A particle in a polyiamond of 23 triangles

·· ·· ·· ·· ▲A ·· ·· ··
·· ·· ·· ▲B ▼C ▲D ·· ··
▲E ·· ·· ▼F ▲G ▼H ▲I ··
▼J ▲K ▼L ▲M ▼N ▲O ▼P ▲Q
▲R ▼S ·· ▼T ▲U ▼V ▲W ··

These equilateral triangles of side 1 are joined along their common edges. Bound the lowest eigenvalue λ₁ of the continuum −∇² with hard walls. Is the uncorrected Crouzeix–Raviart level a lower bound?

Bounds are rounded outwards (lower ones down, upper ones up), and the tabulated levels μ are rounded down. Gaps and percentages come from the printed numbers.

The area is 23√3/4, so Faber–Krahn gives λ₁ ≥ 1.824. Along the three lattice directions, chord lengths ℓ are at most (4, 4, 3) in N, O and P; (4, 3, 2) in D, G, H, I, M and V; (4, 2, 2) in B, C, F, K and L. Each chord costs at least π²/ℓ², |∇ψ|² is 2/3 of the three squared derivatives' sum, and no triangle, listed or not, has a smaller Σ1/ℓ² than the first, so λ₁ ≥ (2π²/3)(1/16 + 1/16 + 1/9) ≥ 1.553.

Crouzeix–Raviart functions are linear on each triangle and match only at edge midpoints. Their lowest level μ obeys μu = 16u − 4s, where s sums u over the other edges of an edge's two triangles. By Collatz–Wielandt, the largest s/u for any positive u on the 25 inner edges bounds μ from below:

edge | u | s | s/u ≤
AC | 12 | 17 + 22 = 39 | 3.250
BC | 17 | 12 + 22 + 22 = 56 | 3.295
BF | 22 | 17 + 55 = 72 | 3.273
CD | 22 | 12 + 17 + 43 = 72 | 3.273
DH | 43 | 22 + 71 + 49 = 142 | 3.303
EJ | 3 | 10 | 3.334
FG | 55 | 22 + 71 + 91 = 184 | 3.346
GH | 71 | 43 + 55 + 91 + 49 = 238 | 3.353
GN | 91 | 55 + 71 + 83 + 97 = 306 | 3.363
HI | 49 | 43 + 71 + 49 = 163 | 3.327
IP | 49 | 49 + 77 + 38 = 164 | 3.347
JK | 10 | 3 + 20 + 10 = 33 | 3.300
KL | 20 | 10 + 10 + 45 = 65 | 3.250
KS | 10 | 10 + 20 + 3 = 33 | 3.300
LM | 45 | 20 + 83 + 46 = 149 | 3.312
MN | 83 | 91 + 45 + 46 + 97 = 279 | 3.362
MT | 46 | 45 + 83 + 26 = 154 | 3.348
NO | 97 | 91 + 83 + 77 + 74 = 325 | 3.351
OP | 77 | 49 + 97 + 74 + 38 = 258 | 3.351
OV | 74 | 97 + 77 + 40 + 34 = 248 | 3.352
PQ | 38 | 49 + 77 = 126 | 3.316
RS | 3 | 10 | 3.334
TU | 26 | 46 + 40 = 86 | 3.308
UV | 40 | 74 + 26 + 34 = 134 | 3.350
VW | 34 | 74 + 40 = 114 | 3.353

So μ ≥ 16 − 4×306/91 = 232/91, from GN. Liu's bound 1/λ₁ ≤ 1/μ + (0.1893h)² allows for what such functions miss on triangles of side h. With h = 1 it gives λ₁ ≥ 2.336. From above, take a continuous piecewise linear ψ with these values on the lattice with h = 1/2, where dots lie on the wall:

                     ·
                   ·   ·
                 ·   2   ·
               ·   5   6   ·
     ·       ·   6  11   9   ·
   ·   ·       ·  10  16  11   ·
 ·   0   ·   ·   ·  16  18  10   ·
   ·   0   1   5  13  18  13   5   ·
     ·   0   ·   8  14  12   ·   ·   ·
   ·   0   ·   ·   6   8   4   ·
 ·   ·   ·       ·   ·   ·   ·   ·

With Σψ² = 2693 and Σψψ′ = 6362 over neighbouring pairs, λ₁ ≤ 32(8079 − 6362)/(8079 + 6362) ≤ 3.805. On finer meshes, the same two methods give:

h | edges | μ | lower | upper | gap/upper | time
1/2 | 119 | 3.0307 | 2.950 | 3.796 | 22% | 10 ms
1/4 | 514 | 3.206 | 3.183 | 3.490 | 8.8% | 20 ms
1/8 | 2132 | 3.2785 | 3.272 | 3.391 | 3.5% | 50 ms
1/16 | 8680 | 3.3085 | 3.3069 | 3.3547 | 1.4% | 0.4 s (also bounding λ₂ to λ₅)

Given λ₂ ≥ 5.89 from the last mesh, Lehmann–Goerisch with 2277 quartic functions narrows this to 3.33045 ≤ λ₁ ≤ 3.33071.

At h = 1, μ ≈ 2.616. With λ₁ ≈ 3.3306, and from h = 1 to 1/16, μ/λ₁ − 1 is −21%, −9.0%, −3.7%, −1.6% and −0.66%. So μ isn't seen to exceed λ₁ on these meshes, though only Liu's term guarantees a bound. That term accounts for 21% of the slack at h = 1/2 and 6.8% at 1/16.